Choosing N-representability conditions beyond P, Q and G: 6 electrons in 7 orbitals of the molecule [NH2][AlH2] with its Al–H6 bond stretched to 2.75 Å

The molecule AlH₄N (SMILES [NH2][AlH2]), with its Al–H6 bond stretched from 1.54 to 2.75 Å. Bond lengths in Å: N–Al 1.77; Al–H5 1.54. We keep 6 electrons in 7 atom-centred combinations of RHF/6-31G* orbitals, and freeze the other 18. They are 1 = sp(N→Al), 2 = sp(Al→N), 3 = sp(Al→H5), 4 = s(H5), 5 = sp(Al→H6), 6 = s(H6), 7 = p(Al).

H = Σ h_pq E_pq + ½ Σ (pq|rs)(E_pq E_rs − δ_qr E_ps), where E_pq = a_p†a_q + b_p†b_q, and a and b annihilate up and down electrons. Our bounds are for this finite model, defined by these rounded integrals, with h_pq = h_qp, (pq|rs) = (qp|rs) = (rs|pq) and all others zero. Repulsion integrals under 5 were replaced by their mean field. All energies are in millihartree.
h11 = −2150, h22 = −1548, h33 = −1551, h44 = −1668, h55 = −1519, h66 = −1353, h77 = −1453, h12 = −347, h13 = −13, h14 = −14, h15 = −6, h16 = 3, h23 = −116, h24 = 18, h25 = −68, h26 = 6, h34 = −286, h35 = −88, h36 = −2, h45 = 19, h46 = 5, h56 = −43
(11|11) = 875, (11|22) = 385, (11|33) = 267, (11|44) = 209, (11|55) = 259, (11|66) = 155, (11|77) = 268, (22|22) = 369, (22|33) = 307, (22|44) = 249, (22|55) = 295, (22|66) = 176, (22|77) = 299, (33|33) = 399, (33|44) = 374, (33|55) = 293, (33|66) = 173, (33|77) = 311, (44|44) = 795, (44|55) = 234, (44|66) = 145, (44|77) = 257, (55|55) = 371, (55|66) = 252, (55|77) = 287, (66|66) = 615, (66|77) = 178, (77|77) = 313
(12|12) = 16, (23|23) = 32, (24|24) = 5, (25|25) = 29, (27|27) = 34, (34|34) = 14, (35|35) = 30, (37|37) = 47, (45|45) = 5, (56|56) = 7, (57|57) = 31
(11|12) = 20, (11|13) = −22, (11|14) = 7, (11|15) = −18, (11|23) = 30, (11|25) = 20, (11|34) = −14, (11|35) = −33, (11|36) = 14, (11|45) = 19, (11|46) = −9, (11|56) = −22, (22|12) = 29, (22|13) = −5, (22|15) = −5, (22|23) = 23, (22|25) = 21, (22|35) = −9, (22|45) = 7, (22|56) = −12, (33|15) = 6, (33|23) = 19, (33|24) = −9, (33|25) = −19, (33|26) = 5, (33|34) = 22, (33|35) = 20, (33|45) = −10, (33|56) = −12, (44|15) = 9, (44|23) = 11, (44|24) = −28, (44|25) = −25, (44|26) = 6, (44|35) = 9, (44|45) = −28, (44|56) = −10, (55|13) = 5, (55|23) = −15, (55|24) = 8, (55|25) = 20, (55|35) = 26, (55|36) = −5, (66|13) = 5, (66|23) = −17, (66|24) = 6, (66|25) = 5, (66|26) = −7, (66|35) = 13, (66|36) = −9, (66|46) = 5, (77|12) = 9, (77|23) = 14, (77|25) = 9, (77|35) = 15, (77|56) = −8
(12|23) = 5, (12|25) = 5, (12|35) = −5, (13|23) = −7, (13|35) = 6, (15|25) = −6, (23|25) = −7, (23|35) = −19, (23|36) = 5, (24|25) = 7, (25|34) = −6, (25|35) = −10, (25|45) = 8, (27|37) = 20, (27|57) = 14, (35|36) = −5, (37|57) = 18

How cheaply can we bound the energy E of the lowest singlet to within 0.2? The variational 2-RDM (two-electron reduced density matrix) lower bound, or bootstrap, is a semidefinite program. Its unknowns are the one- and two-body moments (expectation values), and it minimizes ⟨H⟩ under conditions that the true state meets. The moments that it finds, the minimizer, need not be those of any state. They can be taken real, and averaged over spin rotations and the changes of orbitals' signs that leave H unchanged. We start with the sum rules ⟨N⟩ = 6, ⟨E_pq N⟩ = 6⟨E_pq⟩ and ⟨S²⟩ = 0, and with ⟨O†O⟩ ≥ 0 for every O that removes two electrons (the P condition), adds two (Q) or moves one (G). At each step we try further conditions, going on to larger ones, up to a limit, if none gains much. We shortlist them by their results, and from that list keep the cheapest that meets the target, or else the cheapest that gains at least half as much as the best.

For orbital 1, say, n1 = E11, q1 = n1 − 1, S1 is its spin, and s1 and d1 project on single and double occupation. A configuration lists the number of electrons in each orbital. The upper bound comes from a trial state, here the lowest singlet eigenvector, at −7328.568. Its main configurations, with their weights rounded down, are 2011110 21.5%, 1111110 15.9%, 2002110 10.8%, 1102110 8.0%, 2011020 6.5%, 2020110 5.0%. Numbers are computed in floating point unless they are called proved. Proved bounds are rounded outwards. Unproved energies and gains can be off by 1 in their last digit, as we round them so that they add up. Working uses the printed numbers, an expectation value given without working uses the unrounded moments, and a 0 may be a small number rounded.

Step 1. P, Q and G give −7333.837, which leaves a gap of 5.269. We show a few of the moments, rounded, in units of 10⁻⁴. We mostly pick ones that differ a lot from the trial state's, or that a test below depends on.
moment | meaning | trial state | minimizer
d7 | p(Al) doubly occupied | 22 | 59
n7 | electrons in p(Al) | 45 | 128
S1·S5 | spin correlation of sp(N→Al) and sp(Al→H6) | 7 | −33
S2·S5 | spin correlation of sp(Al→N) and sp(Al→H6) | −29 | 14
S6·S7 | spin correlation of s(H6) and p(Al) | 0 | −22
E52 | an electron from sp(Al→N) to sp(Al→H6) | 1115 | 1146
E53 | an electron from sp(Al→H5) to sp(Al→H6) | 1825 | 1895
Against the trial state, the minimizer changes the terms of H that move no electrons by −1.72. Among the others, it saves most on moving an electron from sp(Al→H5) to sp(Al→H6) (−1.83), then an electron from sp(Al→N) to sp(Al→H6) (−1.64), then an electron from sp(Al→N) to sp(Al→H5) (−1.34).

Erdahl's T1 condition is ⟨O†O + OO†⟩ ≥ 0 for any sum O of products of three annihilators. The three-body terms cancel. T2 is like T1, but for products of a creator followed by two annihilators. The negative eigenvalues of the whole T1 matrix, over spin orbitals, add up to −1725 in those units, with most weight on products of the orbitals 234 (5%), 134 (5%), 124 (5%) and 123 (5%). Those of T2 add up to −9411, led by 6†34 (1%), 3†12 (1%), 5†34 (1%) and 1†34 (1%).

To find the numbered tests, we scan thousands of simple inequalities at the minimizer, and pick a few that it breaks, favouring short ones with a large estimated gain.

(1) The spin of p(Al) can't pair fully with s(H5) and s(H6) at once. They have spin j ≤ 1, and its product with a spin ½ is at least −(j + 1)/2. So S7·(S4 + S6) ≥ −s7.
⟨s7 + S4·S7 + S6·S7⟩ = 11 + 2 + (−22) = −9, which is impossible. The trial state gives 0.

(2) An odd number of electrons in s(H6) leaves a net spin. With Y = q6 and T = S6 + 2 S7, Y + 2Tz is odd, so its square is at least 1, and averaging over rotations gives 3Y² + 4T² ≥ 3.
⟨Y²⟩ = ⟨1 − s6⟩ = 10000 − 7270 = 2730
⟨T²⟩ = ⟨¾ s6 + 3 s7 + 4 S6·S7⟩ = ¾(7270) + 3(11) + 4(−22) = 5397.5
⟨3Y² + 4T² − 3⟩ = 3(2730) + 4(5397.5) − 30000 = −220, which is impossible. The trial state gives 0.

T2′ extends T2 by letting each of its two squares add its own single annihilators, on any of the same orbitals, to O. Braces limit O to some orbitals. Three sets in braces give the orbitals for each of O's three factors. Doublet or quartet limits O to that spin. We can ask that a few orbitals have a positive reduced density matrix, with only the electron numbers and spins that the other orbitals can complete. Its higher moments are new unknowns, shared with any other condition on those orbitals.
A condition's cost is its number of Lagrange multipliers: one for an equation or inequality, and r(r + 1)/2 for each spin block with r rows, which makes 3724 for P, Q and G. Its least eigenvalue is that of its matrix at the current minimizer, in the moments' units, with a row for each distinct product of operators. Its gain is the rise in the bound when we add it and solve again. A density matrix has a row for each allowed state. Higher moments are chosen to make the least eigenvalue as large as possible, even where kept conditions share them.
To search for good orbitals for a type of condition, we estimate the gains of many choices, solve with up to three of the most promising, and list the best. Other candidates may just take the orbitals of a numbered test. In all we solve with 28 conditions, and list 12.
condition | cost | least eigenvalue | gain
(2) alone | 1 | – | 0.068
T2 on {6,7} | 39 | −9.0 | 0.068
(1) for every choice of orbitals | 105 | – | 0.061
density matrix of {5,6,7} | 105 | −1.4 | 0.192
quartet T2 on {1,4,6}†{1,4,6}{3,4,6} | 171 | −14 | 0.088
quartet T1 on {1,2,3,4,5,6} | 210 | −18 | 0.489
density matrices of all pairs | 315 | −2.3 | 0.069
T2′ on {3,4}†{1,2}{1,4,5} | 583 | −18 | 0.345
T2′ on {5,6,7} | 606 | −12 | 0.116
quartet T1 | 630 | −18 | 0.629
T1 on {1,2,3,4,5} | 875 | −39 | 1.411
T2′ on {2,3,4,5,6}†{1,4}{1,4,5} | 1498 | −25 | 0.869
We keep T1 on {1,2,3,4,5}, and the gap falls to 3.858.

Step 2.
moment | meaning | trial state | minimizer
d7 | p(Al) doubly occupied | 22 | 62
n7 | electrons in p(Al) | 45 | 135
S2·S5 | spin correlation of sp(Al→N) and sp(Al→H6) | −29 | −4
S6·S7 | spin correlation of s(H6) and p(Al) | 0 | −19
E53 | an electron from sp(Al→H5) to sp(Al→H6) | 1825 | 1884

The negative eigenvalues of T1 add up to −1057, led by 127 (6%), 456 (5%), 346 (4%) and 347 (4%). Those of T2 add up to −5872, led by 3†56 (2%), 5†67 (2%), 4†56 (2%) and 6†34 (1%).

(3) W = 3 S6·S7 + 2 S5·S7 vanishes unless p(Al) has an unpaired electron. If only orbital 6 has one too, W ≥ −9/4, and if only 5 has, W ≥ −3/2. If both have, W is 5/4 in the quartet and −5/4 ± ½√7 in the doublets. So, rounding down, W ≥ −(21/8) s7.
⟨(21/8) s7 + 3 S6·S7 + 2 S5·S7⟩ = (21/8)(10) + 3(−19) + 2(1) = −28.75, which is impossible. The trial state gives 0.

We solve with 25 conditions, and list 10.
condition | cost | least eigenvalue | gain
density matrix of {5,6,7} | 105 | −2.2 | 0.139
T2 on {5,6,7} | 423 | −12 | 0.068
T2′ on {5,6,7} | 606 | −21 | 0.111
T1 on {2,3,4,5,6} | 875 | −28 | 0.437
quartet T2 on {2,3,4}†{1,3,4,5,6}{2,3,4,5,6} | 1035 | −19 | 0.604
T2′ on {2,4,6}†{4,6}{3,4,5,6} | 1201 | −36 | 0.431
T1 on {1,2,3,4,5,6} | 2695 | −34 | 1.455
T2′ on {2,4,5,6} | 2928 | −21 | 0.474
quartet T2 on {3,4,5,6}†{1,3,4,5,6,7}{2,3,4,5,6,7} | 3570 | −29 | 1.495
T2′ on {3,7}†{1,3,4,5,6}{3,4,5,6,7} | 3705 | −49 | 0.334
We keep T1 on {1,2,3,4,5,6}, and the gap falls to 2.403.

Step 3.
moment | meaning | trial state | minimizer
d7 | p(Al) doubly occupied | 22 | 58
n7 | electrons in p(Al) | 45 | 129
S6·S7 | spin correlation of s(H6) and p(Al) | 0 | −23
E52 | an electron from sp(Al→N) to sp(Al→H6) | 1115 | 1134
E53 | an electron from sp(Al→H5) to sp(Al→H6) | 1825 | 1854

The negative eigenvalues of T1 add up to −307, led by 127 (16%), 347 (13%), 447 (6%) and 667 (6%). Those of T2 add up to −2232, led by 3†47 (2%), 7†67 (2%), 5†67 (2%) and 4†47 (2%).

(4) W = S6·S7 − S2·S7 vanishes unless p(Al) has an unpaired electron. If only orbital 6 has one too, W ≥ −¾, and if only 2 has, W ≥ −¼. If both have, W is 0 in the quartet and ±½√3 in the doublets. So, rounding down, W ≥ −⅞ s7.
⟨⅞ s7 + S6·S7 − S2·S7⟩ = ⅞(12) + (−23) − 3 = −15.5, which is impossible. The trial state gives 0.

We solve with 11 conditions, and list 8.
condition | cost | least eigenvalue | gain
density matrix of {2,6,7} | 105 | −0.62 | 0.114
density matrices of all pairs | 315 | −2.3 | 0.109
quartet T1 | 630 | −6.3 | 0.084
T1 on {2,3,4,5,7} | 875 | −17 | 0.166
density matrices of {2,3,6,7} and {3,4,6,7} | 1804 | −0.51 | 0.393
quartet T2 on {3,4,6,7}†{1,3,4,5,6,7}{2,3,4,5,6,7} | 3570 | −15 | 0.474
all of T1 | 6958 | −22 | 1.124
T2′ on {3,4,5,6,7}†{3,4,7}{3,4,5,6,7} | 7705 | −25 | 0.292
We keep all of T1, and the gap falls to 1.279.

Step 4. The unit is now 10⁻⁵.
moment | meaning | trial state | minimizer
d7 | p(Al) doubly occupied | 225 | 360
n7 | electrons in p(Al) | 450 | 743
S1·S5 | spin correlation of sp(N→Al) and sp(Al→H6) | 70 | −11
S3·S7 | spin correlation of sp(Al→H5) and p(Al) | 0 | 22
E52 | an electron from sp(Al→N) to sp(Al→H6) | 11148 | 11321
Against the trial state, the minimizer changes the terms of H that move no electrons by −0.51. Among the others, it saves most on moving an electron from sp(Al→N) to sp(Al→H6) (−0.63), then an electron from sp(Al→H5) to sp(Al→H6) (−0.51), then an electron from sp(Al→N) to sp(Al→H5) (−0.44).

The whole T1 matrix has hardly any negative part. The negative eigenvalues of T2 add up to −6180, led by 2†12 (3%), 3†12 (2%), 1†12 (2%) and 7†67 (2%).

(5) The spin of sp(Al→H5) can couple to p(Al) only while that holds one electron, and S3·S7 is −¾ in a singlet and ¼ in a triplet. So S3·S7 ≤ ¼ s7.
⟨¼ s7 − S3·S7⟩ = ¼(22) − 22 = −16.5, which is impossible. The trial state gives 0.

condition | cost | least eigenvalue | gain
(5) for every choice of orbitals | 42 | – | 0.012
density matrices of all pairs | 315 | −8.1 | 0.031
quartet T1 | 630 | 0 | 0.000
density matrices of {1,2,3,4} and {3,5,6,7} | 1804 | −2.2 | 0.326
quartet T2 on {3,4,6,7}†{1,3,4,5,6,7}{2,3,4,5,6,7} | 3570 | −33 | 0.050
T2 on {1,2,3,4,5} | 9150 | −85 | 0.216
T2 on {1,2,3,4,5}†{1,2,4,5,6}{1,2,3,4,5,6} | 18250 | −131 | 0.548
The last addition has cut the gain of quartet T1 from 0.084 to 0.000. We keep the density matrices of {1,2,3,4} and {3,5,6,7}, and the gap falls to 0.953.

Step 5. The unit is now 10⁻⁴.
moment | meaning | trial state | minimizer
n7 | electrons in p(Al) | 45 | 69
q3q5 | excess electrons in sp(Al→H5) times excess electrons in sp(Al→H6) | −1 | −23
S1·S5 | spin correlation of sp(N→Al) and sp(Al→H6) | 7 | 0
E32 | an electron from sp(Al→N) to sp(Al→H5) | 828 | 840
E52 | an electron from sp(Al→N) to sp(Al→H6) | 1115 | 1126

The negative eigenvalues of T2 add up to −441, led by 2†12 (3%), 5†34 (2%), 5†56 (2%) and 1†12 (2%).

We solve with 6 conditions, and list 5.
condition | cost | least eigenvalue | gain
density matrix of {2,3,4,5} | 902 | −0.11 | 0.156
quartet T2 on {1,2,3,4,5,6}†{1,3,4,5,6,7}{2,3,4,5,6,7} | 8001 | −5.6 | 0.228
T2 on {2,3,4,5,6} | 9150 | −4.4 | 0.083
T2′ on {2,3,4,5,6} | 10455 | −7.4 | 0.207
T2 on {1,2,3,4,5}†{1,2,4,5,6}{1,2,3,4,5,6} | 18250 | −6.4 | 0.256
We keep the density matrix of {2,3,4,5}, and the gap falls to 0.797.

Step 6.
moment | meaning | trial state | minimizer
n7 | electrons in p(Al) | 45 | 64
S1·S5 | spin correlation of sp(N→Al) and sp(Al→H6) | 7 | 0
S2·S6 | spin correlation of sp(Al→N) and s(H6) | −13 | −20
E52 | an electron from sp(Al→N) to sp(Al→H6) | 1115 | 1125
E53 | an electron from sp(Al→H5) to sp(Al→H6) | 1825 | 1836

The negative eigenvalues of T2 add up to −322, led by 2†12 (3%), 5†15 (3%), 1†12 (3%) and 5†56 (3%).

We solve with 6 conditions, and list 5.
condition | cost | least eigenvalue | gain
density matrices of all pairs | 315 | 0.03 | 0.000
density matrix of {2,3,5,6} | 902 | −0.07 | 0.106
quartet T2 on {1,2,3,4,5}†{1,3,4,5,6,7}{2,3,4,5,6,7} | 5565 | −3.4 | 0.093
T2 on {1,2,3,4,5}†{1,2,4,5,6}{1,2,3,4,5,6} | 18250 | −5.4 | 0.171
T2′ on {1,2,3,4,5,6} | 30201 | −21 | 0.618
We keep T2′ on {1,2,3,4,5,6}, and the gap falls to 0.179.

These six additions cost 43435, and meet the target. Leaving out each addition in turn would lose 0.000, 0.000, 0.012, 0.002, 0.002 and 0.618. So all of T1, the costliest that the target can spare, could now be dropped, which would save 6958 and leave a gap of 0.191. For comparison, P, Q and G would leave 1.279 with all of T1 at a cost of 6958, or 0.084 with all of T2′ at a cost of 74781.

For the conditions that we kept, the Lagrange multipliers write H as a constant plus terms with nonnegative expectation values (a sum-of-squares certificate, too long to print). Rounding them and the trial state, checking in exact arithmetic and rounding the result outwards proves −7328.748 ≤ E ≤ −7328.567.
Evaluating the certificate in the trial state shows where the remaining gap is, rounded so as to add up: 0.008 in P, 0.004 in Q, 0.029 in G, 0.003 in T1 on {1,2,3,4,5,6}, 0.026 in all of T1, 0.003 in the density matrices of {1,2,3,4} and {3,5,6,7}, 0.003 in the density matrix of {2,3,4,5} and 0.103 in T2′ on {1,2,3,4,5,6}. The other condition has under 0.001.